Which solvable potential comes closest to a sum of two powers?

In the continuum in three dimensions, H = −∇² + V(r) (ħ = 1, mass ½), with V(r) = r^(5/2) + r. With n radial nodes, bound the levels (n = 0, ℓ = 3), (n = 1, ℓ = 2), (n = 3, ℓ = 0) and (n = 2, ℓ = 3) by pointwise comparison with solvable potentials. Errors, in brackets, are relative to the kinetic energy.

Bounds are rounded outwards (lower ones down, upper ones up). Errors and the gap come from the printed numbers.

Let U be V plus the centrifugal term. If U − W ≥ c everywhere, min–max puts each level above c plus W's level, and U − W ≤ c puts it below. Each c is proved in interval arithmetic, for rounded parameters. Only some of the forms tried are listed. On each side the last is the best, leaving aside any that barely improves on a simpler one. Errors are measured from the middle of the node count's interval.

For n = 0, ℓ = 3, U = r^(5/2) + r + 12/r², and a validated node count gives 12.4893 < E < 12.4894, with a kinetic energy near 6.36.
- The oscillator form, W = s(s − 1)/r² + b²r², has the level b(4n + 2s + 1). With s = 4 and b = 1.4: W = 12/r² + 1.96r² and U − W ≥ −0.2037, tightest at r ≈ 1.8. Adding 1.4·9 ≈ 12.6000 gives E ≥ 12.396 (1.5%).
- From below, the search found no gain from moving s away from 4 in the oscillator form.
- The trigonometric Rosen–Morse form, W = s(s − 1)α²/sin²(αr) − bα cot(αr), has the level −b²/(2n + 2s)² + α²(n + s)² inside a wall at π/α. With α = 0.71, s = 5.05 and b = 14: W = 10.31010525/sin²(0.71r) − 9.94 cot(0.71r) and U − W ≤ 1.6374, tightest at r ≈ 1.3 and 2.2. Adding 3.5855² − (14/10.1)² ≈ 10.9344 gives E ≤ 12.572 (1.3%).
The gap is 2.8%. This is how far the two best curves lie from U:
r | 0.95 | 1.3 | 1.7 | 2.2 | 2.6
probability inside r | 2% | 14% | 48% | 87% | 98%
oscillator, below | 0.264 | 0.118 | 0.007 | 0.096 | 0.454
trigonometric Rosen–Morse, above | 0.516 | 0.002 | 0.037 | 0.003 | 0.301

For n = 1, ℓ = 2, U = r^(5/2) + r + 6/r², and a validated node count gives 15.454 < E < 15.455, with a kinetic energy near 7.98.
- Oscillator, with s = 3 and b = 1.42: W = 6/r² + 2.0164r² and U − W ≥ −0.409, tightest at r ≈ 2.0. Adding 1.42·11 ≈ 15.620 gives E ≥ 15.21 (3.1%).
- Trigonometric Rosen–Morse, with α = 0.75, s = 3.91 and b = 11.6: W = 6.40018125/sin²(0.75r) − 8.7 cot(0.75r) and U − W ≤ 3.591, tightest at r ≈ 0.96 and 2.4. Adding 3.6825² − (11.6/9.82)² ≈ 12.165 gives E ≤ 15.76 (3.8%).

For n = 3, ℓ = 0, U = r^(5/2) + r, and a validated node count gives 21.413 < E < 21.414, with a kinetic energy near 11.2.
- Oscillator, with s = 1 and b = 1.45: W = 2.1025r² and U − W ≥ −0.801, tightest at r ≈ 2.3. Adding 1.45·15 ≈ 21.750 gives E ≥ 20.94 (4.2%).
- Trigonometric Rosen–Morse, with α = 0.81, s = 2 and b = 8.35: W = 1.3122/sin²(0.81r) − 6.7635 cot(0.81r) and U − W ≤ 8.03, tightest at r ≈ 0.48 and 2.8. Adding 4.05² − (8.35/10)² ≈ 15.71 gives E ≤ 23.8 (21%).

For n = 2, ℓ = 3, U = r^(5/2) + r + 12/r², and a validated node count gives 24.337 < E < 24.338, with a kinetic energy near 12.8.
- Oscillator, with s = 4 and b = 1.47: W = 12/r² + 2.1609r² and U − W ≥ −1.126, tightest at r ≈ 2.5. Adding 1.47·17 ≈ 24.990 gives E ≥ 23.86 (3.7%).
- Trigonometric Rosen–Morse, with α = 0.63, s = 5.33 and b = 20.6: W = 9.16001541/sin²(0.63r) − 12.978 cot(0.63r) and U − W ≤ 5.475, tightest at r ≈ 1.1 and 3.0. Adding 4.6179² − (20.6/14.66)² ≈ 19.350 gives E ≤ 24.83 (3.8%).

By these comparisons, the step from (n = 0, ℓ = 3) up to (n = 1, ℓ = 2) is between 2.63 and 3.37, which proves their order.